Which solvable potential comes closest to a spiked oscillator?

In the continuum in three dimensions, H = −∇² + V(r) (ħ = 1, mass ½), with V(r) = r² + 0.1/r^(3/2). With n radial nodes, bound the levels (n = 0, ℓ = 3), (n = 1, ℓ = 2), (n = 2, ℓ = 1) and (n = 2, ℓ = 3) by pointwise comparison with solvable potentials. Errors, in brackets, are relative to the kinetic energy.

Bounds are rounded outwards (lower ones down, upper ones up). Errors and the gap come from the printed numbers.

Let U be V plus the centrifugal term. If U − W ≥ c everywhere, min–max puts each level above c plus W's level, and U − W ≤ c puts it below. Each c is proved in interval arithmetic, for rounded parameters. Only some of the forms tried are listed. On each side the last is the best, leaving aside any that barely improves on a simpler one. Errors are measured from the middle of the node count's interval.

For n = 0, ℓ = 3, U = r² + 0.1/r^(3/2) + 12/r², and a validated node count gives 9.03797 < E < 9.03798, with a kinetic energy near 4.49.
- The Coulomb form, W = s(s − 1)/r² − b/r, has the level −b²/(2n + 2s)². With s = 4 and b = 16: W = 12/r² − 16/r and U − W ≥ 12.035, tightest at r ≈ 2.0. Adding −(16/8)² ≈ −4.000 gives E ≥ 8.03 (22%).
- The oscillator form, W = s(s − 1)/r² + b²r², has the level b(4n + 2s + 1). With s = 4 and b = 0.997: W = 12/r² + 0.994009r² and U − W ≥ 0.05924, tightest at r ≈ 2.1. Adding 0.997·9 ≈ 8.97300 gives E ≥ 9.0322 (0.13%).
- From below, the search found no gain from moving s away from 4 in the Coulomb and oscillator forms.
- Pseudoharmonic, with s = 4.02 and b = 1: W = 12.1404/r² + r² and U − W ≤ 0.00382, tightest at r ≈ 3.5. Adding 1·9.04 ≈ 9.04000 gives E ≤ 9.0439 (0.13%).
The gap is 0.26%. This is how far the two best curves lie from U:
r | 1.1 | 1.6 | 2 | 2.6 | 3.1
probability inside r | 2% | 17% | 46% | 86% | 98%
oscillator, below | 0.0347 | 0.0055 | 0.0001 | 0.0051 | 0.0167
pseudoharmonic, above | 0.0332 | 0.0093 | 0.0036 | 0.0007 | 0.0001

For n = 1, ℓ = 2, U = r² + 0.1/r^(3/2) + 6/r², and a validated node count gives 11.04570 < E < 11.04571, with a kinetic energy near 5.48.
- Coulomb, with s = 3 and b = 16.1: W = 6/r² − 16.1/r and U − W ≥ 12.085, tightest at r ≈ 2.0. Adding −(16.1/8)² ≈ −4.050 gives E ≥ 8.03 (55%).
- Oscillator, with s = 3 and b = 0.998: W = 6/r² + 0.996004r² and U − W ≥ 0.0498, tightest at r ≈ 2.3. Adding 0.998·11 ≈ 10.9780 gives E ≥ 11.027 (0.34%).
- Pseudoharmonic, with s = 3.02 and b = 1: W = 6.1004/r² + r² and U − W ≤ 0.01043, tightest at r ≈ 1.8. Adding 1·11.04 ≈ 11.04000 gives E ≤ 11.0505 (0.088%).

For n = 2, ℓ = 1, U = r² + 0.1/r^(3/2) + 2/r², and a validated node count gives 13.0601 < E < 13.0602, with a kinetic energy near 6.48.
- Oscillator, with s = 2 and b = 0.999: W = 2/r² + 0.998001r² and U − W ≥ 0.037, tightest at r ≈ 2.8. Adding 0.999·13 ≈ 12.9870 gives E ≥ 13.024 (0.56%).
- Pseudoharmonic, with s = 2.03 and b = 1: W = 2.0909/r² + r² and U − W ≤ 0.0141, tightest at r ≈ 1.5. Adding 1·13.06 ≈ 13.0600 gives E ≤ 13.075 (0.23%).

For n = 2, ℓ = 3, U = r² + 0.1/r^(3/2) + 12/r², and a validated node count gives 17.03513 < E < 17.03514, with a kinetic energy near 8.49.
- Coulomb, with s = 4 and b = 29.3: W = 12/r² − 29.3/r and U − W ≥ 17.987, tightest at r ≈ 2.5. Adding −(29.3/12)² ≈ −5.962 gives E ≥ 12.02 (59%).
- Oscillator, with s = 4 and b = 0.999: W = 12/r² + 0.998001r² and U − W ≥ 0.037, tightest at r ≈ 2.8. Adding 0.999·17 ≈ 16.9830 gives E ≥ 17.020 (0.18%).
- Pseudoharmonic, with s = 4.02 and b = 1: W = 12.1404/r² + r² and U − W ≤ 0.00382, tightest at r ≈ 3.5. Adding 1·17.04 ≈ 17.04000 gives E ≤ 17.0439 (0.10%).

By these comparisons, the step from (n = 0, ℓ = 3) up to (n = 1, ℓ = 2) is between 1.983 and 2.019, which proves their order.